Kerr modes with pair creation on an open chain of three sites

The a are boson annihilation operators, with no limit on the numbers n = a†a. Enclose the lowest eigenvalue E₀ of
  (a) H = 2a₁†a₁ + 2a₃†a₃ + a₁†²a₁² + 2a₂†²a₂² + a₃†²a₃² − (8a₁ + 3a₂ + 8a₃ + 3a₁a₂ + 3a₂a₃ + h.c.)
  (b) H = −4a₁†a₁ − 4a₂†a₂ − 4a₃†a₃ + a₁†²a₁² + 2a₂†²a₂² + a₃†²a₃² − (6a₁ + 8a₂ + 6a₃ + 2a₁a₂ + 2a₂a₃ + h.c.)
  (c) H = −2a₁†a₁ + 2a₂†a₂ − 2a₃†a₃ + 2a₁†²a₁² + a₂†²a₂² + 2a₃†²a₃² − (8a₁ + 6a₂ + 8a₃ + 3a₁a₂ + 3a₂a₃ + h.c.)
  (d) H = a₁†²a₁² + a₂†²a₂² + a₃†²a₃² − (8a₁ + 8a₂ + 8a₃ + 6a₁a₂ + 6a₂a₃ + h.c.)

Bounds are rounded outwards (lower ones down, upper ones up). Percentages come from the rounded numbers as printed.

(a) With |A|² = A†A, put each term that changes the n's into a square:
  3|a₁ − a₂†|² = 3 + 3a₁†a₁ + 3a₂†a₂ − (3a₁a₂ + h.c.)
  (3/20)|5a₂ − 4a₃†|² = 12/5 + (15/4)a₂†a₂ + (12/5)a₃†a₃ − (3a₂a₃ + h.c.)
  (8/15)|−5 + 3a₁|² = 40/3 + (24/5)a₁†a₁ − (8a₁ + h.c.)
  (3/2)|−2 + a₂|² = 6 + (3/2)a₂†a₂ − (3a₂ + h.c.)
  (8/15)|−5 + 3a₃|² = 40/3 + (24/5)a₃†a₃ − (8a₃ + h.c.)
Since a†²a² = n(n − 1), what is left is −571/15 and a function of each whole number n:
  n₁(n₁ − 1) − (29/5)n₁ ≥ −57/5, at n₁ = 3
  2n₂(n₂ − 1) − (33/4)n₂ ≥ −51/4, at n₂ = 3
  n₃(n₃ − 1) − (26/5)n₃ ≥ −48/5, at n₃ = 3
The squares are nonnegative, so adding all this gives E₀ ≥ −4309/60 ≥ −71.8167.

For an upper bound, take coherent states with α = (1.6, 1.4, 1.6), which replace each a and a† by its α. Then ⟨H⟩ = 2·2.56 + 2·2.56 + 6.5536 + 2·3.8416 + 6.5536 − 16·1.6 − 6·1.4 − 16·1.6 − 6·2.24 − 6·2.24 = −55.4496.

Hence −71.8167 ≤ E₀ ≤ −55.4496, a gap of 30% of the trial energy's depth below the vacuum (at 0). Numerically (uncertified) E₀ ≈ −59.0733, so the lower bound has 78% of the slack.

(b) Take
  2|a₁ − a₂†|² = 2 + 2a₁†a₁ + 2a₂†a₂ − (2a₁a₂ + h.c.)
  (1/6)|4a₂ − 3a₃†|² = 3/2 + (8/3)a₂†a₂ + (3/2)a₃†a₃ − (2a₂a₃ + h.c.)
  3|−2 + a₁|² = 12 + 3a₁†a₁ − (6a₁ + h.c.)
  4|−2 + a₂|² = 16 + 4a₂†a₂ − (8a₂ + h.c.)
  3|−2 + a₃|² = 12 + 3a₃†a₃ − (6a₃ + h.c.)
What is left is −87/2 and
  n₁(n₁ − 1) − 9n₁ ≥ −25, at n₁ = 5
  2n₂(n₂ − 1) − (38/3)n₂ ≥ −80/3, at n₂ = 4
  n₃(n₃ − 1) − (17/2)n₃ ≥ −45/2, at n₃ = 5
So E₀ ≥ −353/3 ≥ −117.6667.

For an upper bound, take coherent states with α = (2, 1.8, 2). Then ⟨H⟩ = −4·4 − 4·3.24 − 4·4 + 16 + 2·10.4976 + 16 − 12·2 − 16·1.8 − 12·2 − 4·3.6 − 4·3.6 = −97.5648.

Hence −117.6667 ≤ E₀ ≤ −97.5648, a gap of 21% of the trial energy's depth below the vacuum (at 0).

(c) Take
  (1/4)|4a₁ − 3a₂†|² = 9/4 + 4a₁†a₁ + (9/4)a₂†a₂ − (3a₁a₂ + h.c.)
  3|a₂ − a₃†|² = 3 + 3a₂†a₂ + 3a₃†a₃ − (3a₂a₃ + h.c.)
  (8/15)|−5 + 3a₁|² = 40/3 + (24/5)a₁†a₁ − (8a₁ + h.c.)
  3|−2 + a₂|² = 12 + 3a₂†a₂ − (6a₂ + h.c.)
  (8/15)|−5 + 3a₃|² = 40/3 + (24/5)a₃†a₃ − (8a₃ + h.c.)
What is left is −527/12 and
  2n₁(n₁ − 1) − (54/5)n₁ ≥ −102/5, at n₁ = 3
  n₂(n₂ − 1) − (25/4)n₂ ≥ −13, at n₂ = 4
  2n₃(n₃ − 1) − (49/5)n₃ ≥ −87/5, at n₃ = 3
So E₀ ≥ −5683/60 ≥ −94.7167.

For an upper bound, take coherent states with α = (1.6, 1.8, 1.6). Then ⟨H⟩ = −2·2.56 + 2·3.24 − 2·2.56 + 2·6.5536 + 10.4976 + 2·6.5536 − 16·1.6 − 12·1.8 − 16·1.6 − 6·2.88 − 6·2.88 = −74.408.

Hence −94.7167 ≤ E₀ ≤ −74.408, a gap of 27% of the trial energy's depth below the vacuum (at 0).

(d) Take
  (3/10)|5a₁ − 4a₂†|² = 24/5 + (15/2)a₁†a₁ + (24/5)a₂†a₂ − (6a₁a₂ + h.c.)
  6|a₂ − a₃†|² = 6 + 6a₂†a₂ + 6a₃†a₃ − (6a₂a₃ + h.c.)
  (4/5)|−5 + 2a₁|² = 20 + (16/5)a₁†a₁ − (8a₁ + h.c.)
  (4/5)|−5 + 2a₂|² = 20 + (16/5)a₂†a₂ − (8a₂ + h.c.)
  4|−2 + a₃|² = 16 + 4a₃†a₃ − (8a₃ + h.c.)
What is left is −334/5 and
  n₁(n₁ − 1) − (107/10)n₁ ≥ −171/5, at n₁ = 6
  n₂(n₂ − 1) − 14n₂ ≥ −56, at n₂ = 7
  n₃(n₃ − 1) − 10n₃ ≥ −30, at n₃ = 5
So E₀ ≥ −187.

For an upper bound, take coherent states with α = (2.2, 2.6, 2.2). Then ⟨H⟩ = 23.4256 + 45.6976 + 23.4256 − 16·2.2 − 16·2.6 − 16·2.2 − 12·5.72 − 12·5.72 = −156.7312.

Hence −187 ≤ E₀ ≤ −156.7312, a gap of 19% of the trial energy's depth below the vacuum (at 0).